Casimir inequalities for the spin-(½, ½, 2, ½, ½) Heisenberg kagome strip

Each cell n ∈ ℤ has spins aₙ, bₙ, cₙ, dₙ and fₙ of lengths ½, ½, 2, ½ and ½ (ħ = 1), and

H = Σₙ [2 (aₙ·cₙ + bₙ·cₙ + cₙ·dₙ + cₙ·fₙ + aₙ·dₙ + bₙ·fₙ) − dₙ·aₙ₊₁ − fₙ·bₙ₊₁].

Bound the ground-state energy per cell, e, in exact rationals by adding angular momenta.

Bounds and percentage ranges are rounded outwards (lower ends down, upper ends up). The gap and percentages come from the printed bounds.

Averaged over n, let x = ⟨aₙ·cₙ + bₙ·cₙ + cₙ·dₙ + cₙ·fₙ⟩/4, y = ⟨aₙ·dₙ + bₙ·fₙ⟩/2 and z = ⟨dₙ·aₙ₊₁ + fₙ·bₙ₊₁⟩/2, so that e = 8x + 4y − 2z. A block here is two groups of spins, with one coupling inside each and one between them. The pairs in a group of total length A add up to [A(A + 1) − Σs(s + 1)]/2, and groups of lengths A ≥ B have a scalar product in [−B(A + 1), AB]. A block's lowest level, averaged over its images under the lattice's symmetries, is a linear inequality on the means, and a linear program combines these.

Single bonds give x ≥ −3/2, y ≥ −3/4 and z ≤ 1/4, so e ≥ −12 − 3 − 1/2 = −31/2 = −15.5.

Blocks of three spins:
- With a₁ + d₁ of length 0 or 1, c₁·(a₁ + d₁) + 3 a₁·d₁ is at least 0 − 9/4 = −9/4 or −3 + 3/4 = −9/4, so 2x + 3y ≥ −9/4 (the last optimum had −21/4).
Then e = (16/3)x + (4/3)(2x + 3y) − 2z ≥ −8 − 3 − 1/2 = −23/2 = −11.5. An optimal point is x = −3/2, y = 1/4, z = 1/4. Such blocks of four, five or six gain nothing in x, y and z alone.

All two-group blocks of up to six among seven consecutive spins (ordered a₁, b₁, c₁, d₁, f₁, a₂, …), with 12 unknowns, stay at −23/2.

From above, take products of blocks in which two groups at full length are coupled to their least total spin. The projection theorem gives the moments, and a bond between blocks has their product. Periods of 1 and 2 cells were searched.
- Single spins, repeated every cell: point a₁, b₁, d₁, f₁ up and c₁ down. Then x = −1, y = 1/4 and z = 1/4, so e ≤ −15/2 = −7.5.
- Pairs, repeated every two cells: couple c₁ with a₁ to total spin 3/2, pointing up, so that ⟨a₁·c₁⟩ = −3/2, ⟨cᶻ₁⟩ = 9/5 and ⟨aᶻ₁⟩ = −3/10; likewise c₂ with d₂, pointing up; point b₁, d₁, f₁, a₂, b₂, f₂ down. Then x = (−6×9/10 − 2×3/2)/8 = −21/20, y = (2×3/20 + 2×1/4)/4 = 1/5 and z = (3×1/4 + 9/100)/4 = 21/100, so e ≤ −401/50 = −8.02.
- Up to five spins, repeated every cell: couple a₁ + b₁ + d₁ + f₁ (spin 2) with c₁ to a singlet, so that, for example, ⟨a₁·c₁⟩ = −3/2. Then x = −3/2, y = 1/4 and z = 0, so e ≤ −11.

Numerically, locally translation-invariant density matrices on 9 spins certify e ≥ −11.096 (0.5 s for the best cluster tried), and a matrix-product state of bond dimension 32 certifies e ≤ −11.071 (1 s). The gap between the rational bounds −23/2 and −11 is 0.500, about 4.5% of |e| ≈ 11.071. By the numerical bounds, the rational lower bound's own error is 80 to 86% of that gap.

The matrix-product state has x = −1.491, y = 0.248 and z = 0.068 (uncertified). Its excess over −23/2 is the sum of each inequality's slack times its multiplier:

inequality | slack | multiplier | product
x ≥ −3/2 | 0.009 | 16/3 | 0.048
2x + 3y ≥ −9/4 | 0.012 | 4/3 | 0.016
z ≤ 1/4 | 0.182 | 2 | 0.364

These products, from the rounded means, add up to 0.428.